Bounds on the pair-binding energy of an 11-site piece of the triangular lattice in the attractive Hubbard model

The sites, with one orbital each, lie on a triangular grid:

   1
 2   3   4       5
       6   7   8   9
        10
          11

The 15 nearest-neighbour bonds are 1–2–3–4, 6–7–8–9, 10–11, 1–3, 3–6, 4–6, 4–7, 5–8, 5–9, 6–10 and 7–10. The Hamiltonian is H = −Σ tᵢⱼhᵢⱼ + U Σ nᵢ↑nᵢ↓, where hᵢⱼ = Σσ (c†ᵢσ cⱼσ + h.c.) hops along a bond. The hopping tᵢⱼ is 2 on 10–11, and 1 on the other bonds, with U = −6.

E(N) is the lowest energy of this finite lattice model with N electrons and any spin. We bound Δ = E(6) + E(4) − 2E(5).

Bounds are rounded outwards (lower ones down, upper ones up). Differences and percentages come from the printed numbers.

The one-electron levels are −3.3339, −2.1924, −2.0275, −1.2178, 0.1621, 0.8719, 1 (twice), 1.2751, 1.9903 and 2.4722, so five free electrons leave an open shell, with one in the orbital at −2.0275. Site by site, the frontier orbital is (0.16, 0.16, 0.17, 0.07, 0.44, −0.06, 0.04, 0.46, 0.44, −0.39, −0.39) at −2.0275.

energy | N = 4 | N = 5 | N = 6 | second difference
free electrons | −11.0526 | −13.0801 | −15.1076 | 0.0000
least interaction energy | −12 | −12 | −18 | −6
best determinant found (upper bounds) | −15.624 | −18.008 | −22.715 | −2.323
Lanczos vector (upper bounds) | −16.765 | −19.300 | −24.353 | −2.518

The Lanczos vectors have spins 0, 1/2 and 0. To prove Δ < 0, a lower bound on E(5) must exceed the mean of its neighbours' upper bounds, −20.559. For each N we minimize ⟨H⟩ over moments for which ⟨A†B⟩ is a positive semidefinite matrix and ⟨A†(Σnᵢ − N)⟩ = 0, averaging over the four permutations of the sites that preserve H, and verify the dual solution in interval arithmetic. For N = 5 every multiplet has a member with total Sᶻ = ½, so that is fixed too. Rung 0 draws A and B from 1, cᵢσ, nᵢ, nᵢ↑nᵢ↓, cᵢ↑cᵢ↓ and the spins Sᵢ, and each later rung adds a family, all together with adjoints, spin-rotated images and i ↔ j.

rung | added | most moments | seconds | E(4) ≥ | E(5) ≥ | E(6) ≥ | Δ ≥ | Δ ≤
0 | – | 515 | 0.5 | −23.053 | −25.080 | −33.108 | −17.561 | 9.042
1 | nᵢ↓cᵢ↑ on the 11 sites | 739 | 0.7 | −17.515 | −20.859 | −25.143 | −4.058 | 0.600
2 | c†ⱼ↓cᵢ↑cᵢ↓ on the 15 bonds | 1887 | 5.7 | −17.348 | −20.350 | −24.971 | −3.719 | −0.418
3 | nᵢcⱼ↑ on the 15 bonds | 3671 | 32 | −16.896 | −19.588 | −24.524 | −2.820 | −1.942

Rung 2 is the first to prove Δ < 0, so no chemical potential makes N = 5 the ground state. Moving one electron between two separate copies that hold 5 each lowers their total energy by 1.942 to 2.820. The last brackets on the three energies are 0.131, 0.288 and 0.171 wide, which makes that on Δ 0.878 wide, or 35% of the trial states' |Δ|.

Rung 2 gives these bounds when it is told less about the sector. With only the mean number fixed, it admits an equal mixture of 4 and 6 electrons, so no list of operators could prove Δ < 0.

rung 2 with | E(4) ≥ | E(5) ≥ | E(6) ≥ | Δ ≥ | Δ ≤
no condition on Sᶻ | −17.348 | −21.229 | −24.971 | −3.719 | 1.340
only ⟨Σnᵢ⟩ = N | −17.348 | −21.229 | −24.971 | −3.719 | 1.340

These are some of the last rung's uncertified moments, with the symmetry-averaged trial states' in brackets.

moment | N = 4 | N = 5 | N = 6
⟨n₁⟩ | 0.186 (0.171) | 0.271 (0.226) | 0.249 (0.187)
⟨n₃⟩ | 0.730 (0.796) | 0.713 (0.641) | 0.824 (0.849)
⟨n₄⟩ | 0.378 (0.387) | 0.373 (0.349) | 0.383 (0.379)
⟨n₅⟩ | 0.027 (0.005) | 0.202 (0.216) | 0.465 (0.521)
⟨n₆⟩ | 0.455 (0.430) | 0.472 (0.433) | 0.443 (0.420)
⟨n₇⟩ | 0.341 (0.272) | 0.470 (0.436) | 0.395 (0.283)
⟨n₈⟩ | 0.081 (0.028) | 0.384 (0.425) | 0.796 (0.857)
Σ⟨nᵢ↑nᵢ↓⟩ | 1.403 (1.405) | 1.517 (1.489) | 2.187 (2.180)

Around other electron numbers, rung 2 gives:

N | E(N) ≥ | E(N) ≤ | Δ ≥ | trial Δ | Δ ≤
2 | −9.157 | −8.872 | – | – | –
3 | −12.318 | −11.684 | −3.137 | −2.269 | −1.001
4 | −17.348 | −16.765 | 0.862 | 2.546 | 3.712
5 | −20.350 | −19.300 | −3.719 | −2.518 | −0.418
6 | −24.971 | −24.353 | 0.775 | 2.628 | 3.864
7 | −27.581 | −26.778 | −3.375 | −2.173 | −0.567
8 | −31.960 | −31.376 | 1.221 | 2.967 | 4.135
9 | −33.950 | −33.007 | – | – | –